Ground-state phase diagram of the Ising model on the honeycomb lattice

The infinite honeycomb lattice consists of the integer points (x, y) with x − y not divisible by 3, with metric R² = x² + xy + y². Each site has a spin σ = ±1, and H = Σ J σᵢσⱼ + Σ Y σᵢσⱼσₖσₗ, counting each pair once, with couplings labelled by symmetry class. Y acts on every image of the centred triangle (1,−1), (1,0), (2,0), (0,1) (1 per site).

class | R² | example | pairs per site
1 | 1 | (1,0) to (0,1) | 3/2
2 | 3 | (2,0) to (0,1) | 3
3 | 4 | (−1,0) to (1,0) | 3/2

Bound the ground-state energy per site, E₀, for all real J₁, J₂, J₃ and Y.

With spatial averages C = ⟨σᵢσⱼ⟩ and U = ⟨σᵢσⱼσₖσₗ⟩, the energy per site is E = (3/2)J₁C₁ + 3J₂C₂ + (3/2)J₃C₃ + YU. An inequality that holds in every state of a small cluster can be averaged over all the cluster's symmetry images. That makes it a linear constraint on these moments in any configuration, periodic or not. Below, a, b, c, … are the values on a cluster's sites, in order, and brackets give the classes of their pairs.

On the right triangle a (−1,0), b (1,0), c (0,1) [bc in class 1; ac in 2; ab in 3], ⟨(a+b−c)²⟩ = 3 − 2C₁ − 2C₂ + 2C₃ ≥ 1, as the sum is odd, so L₁ = 1 − C₁ − C₂ + C₃ ≥ 0.
On the sites of L₁, (b+c−a)² ≥ 1 gives L₂ = 1 + C₁ − C₂ − C₃ ≥ 0.
On the centred triangle a (1,−1), b (1,0), c (2,0), d (0,1), add these lines, whose means follow the arrows:
  −(ab + bc + bd) → −3C₁
  −(ac + ad + cd) → −3C₂
  3abcd → 3U
Over 2⁴ states the least sum is −3, so L₃ = 1 − C₁ − C₂ + U ≥ 0.
On the sites of L₃, add:
  ab + bc + bd → 3C₁
  −(ac + ad + cd) → −3C₂
  −3abcd → −3U
Over 2⁴ states the least sum is −3, so L₄ = 1 + C₁ − C₂ − U ≥ 0.
On the centred triangle a (1,−1), b (1,0), c (2,0), d (0,1) [ab, bc, bd in 1; ac, ad, cd in 2; abcd in U], ⟨(1−a)(1+b)(1−c)(1−d) + (1+a)(1−b)(1+c)(1+d)⟩ = 2 − 6C₁ + 6C₂ − 2U, so L₅ = 1 − 3C₁ + 3C₂ − U ≥ 0.
On the sites of L₅, ⟨(1−a)(1−b)(1−c)(1−d) + (1+a)(1+b)(1+c)(1+d)⟩ = 2 + 6C₁ + 6C₂ + 2U, so L₆ = 1 + 3C₁ + 3C₂ + U ≥ 0.
On a (1,0), b (2,0), c (0,1), d (2,1), e (0,2) [ab, ac, bd, ce in 1; ad, ae, bc, de in 2; be, cd in 3], ⟨(a−b−c+d+e)²⟩ = 5 − 8C₁ + 8C₂ − 4C₃ ≥ 1, so L₇ = 1 − 2C₁ + 2C₂ − C₃ ≥ 0.
On the sites of L₇, ⟨(a+b+c+d+e)²⟩ = 5 + 8C₁ + 8C₂ + 4C₃ ≥ 1, so L₈ = 1 + 2C₁ + 2C₂ + C₃ ≥ 0.

These enclose a polytope with 8 vertices. As E is linear, its least value at a vertex bounds E₀ from below.

vertex | k with Lₖ = 0 | C₁ | C₂ | C₃ | U | E
I | 1, 2, 3, 4, 5, 7 | 1 | 1 | 1 | 1 | (3J₁ + 6J₂ + 3J₃ + 2Y)/2
II | 1, 2, 3, 4, 6, 8 | −1 | 1 | −1 | −1 | (6J₂ − 3J₁ − 3J₃ − 2Y)/2
III | 1, 3, 5, 6, 8 | 1/3 | −1/3 | −1 | −1 | (J₁ − 2J₂ − 3J₃ − 2Y)/2
IV | 2, 4, 5, 6, 7 | −1/3 | −1/3 | 1 | 1 | (3J₃ + 2Y − J₁ − 2J₂)/2
V | 3, 5, 6, 7 | 1/3 | −1/3 | −1/3 | −1 | (J₁ − 2J₂ − J₃ − 2Y)/2
VI | 2, 3, 6, 7 | 0 | 0 | 1 | −1 | (3J₃ − 2Y)/2
VII | 1, 4, 5, 8 | 0 | 0 | −1 | 1 | (2Y − 3J₃)/2
VIII | 4, 5, 6, 8 | −1/3 | −1/3 | 1/3 | 1 | (J₃ + 2Y − J₁ − 2J₂)/2

Periodic structures realize these:
I: σ = +1 everywhere.
II: σ = −1 only where x − y ≡ 2 mod 3 (2-site cell).
III: σ = −1 only where x − y ≡ 1, 2 mod 6 (4-site cell).
IV: σ = −1 only where x + y ≡ 0 mod 2 (4-site cell).
V: σ = −1 only where y ≡ 0, 1 mod 4 (8-site cell).
VI: σ = +1 only at (0,1), (2,1), with periods (2,2), (−2,4) (8-site 2×2 cell).
VII: σ = −1 only at (1,0), (2,0), (0,1), (3,1), with periods (2,2), (−2,4) (8-site 2×2 cell).
VIII: σ = −1 only where 4x − y ≡ 1, 2, 4, 11 mod 12 (8-site cell).

As all 8 are realized, the bound is always exact. A realized vertex is a ground state wherever no adjacent vertex (in brackets) is lower, for example:
VI: 3J₁ + 6J₂ + 4Y ≥ 0 (I), 2J₂ ≥ J₁ + 2J₃ (II), 4Y ≥ J₁ + 2J₂ (IV), J₁ ≥ 2J₂ + 4J₃ (V).
VII: J₁ + 2J₂ + 2J₃ ≥ 0 (I), 6J₂ ≥ 3J₁ + 4Y (II), J₁ ≥ 2J₂ + 4Y (III), 4J₃ ≥ J₁ + 2J₂ (VIII).
VIII: 4J₂ ≥ J₁ + 2J₃ + 2Y (II), J₁ ≥ 2J₃ + 2Y (III), J₃ ≥ 0 (IV), J₁ + 2J₂ ≥ 4J₃ (VII).

The last table starts from the box in which each moment has its own range, and admits the Lₖ by cluster size. It counts the region's vertices and those that a structure realizes. The searches whose results were kept took 0.07 s, with candidate clusters and inequalities already listed.

inequalities | vertices | realized | relative volume
none | 16 | 2 | 12.5
up to 3 sites | 12 | 2 | 8.31
up to 4 sites | 8 | 6 | 1.15
up to 5 sites | 8 | 8 | 1.00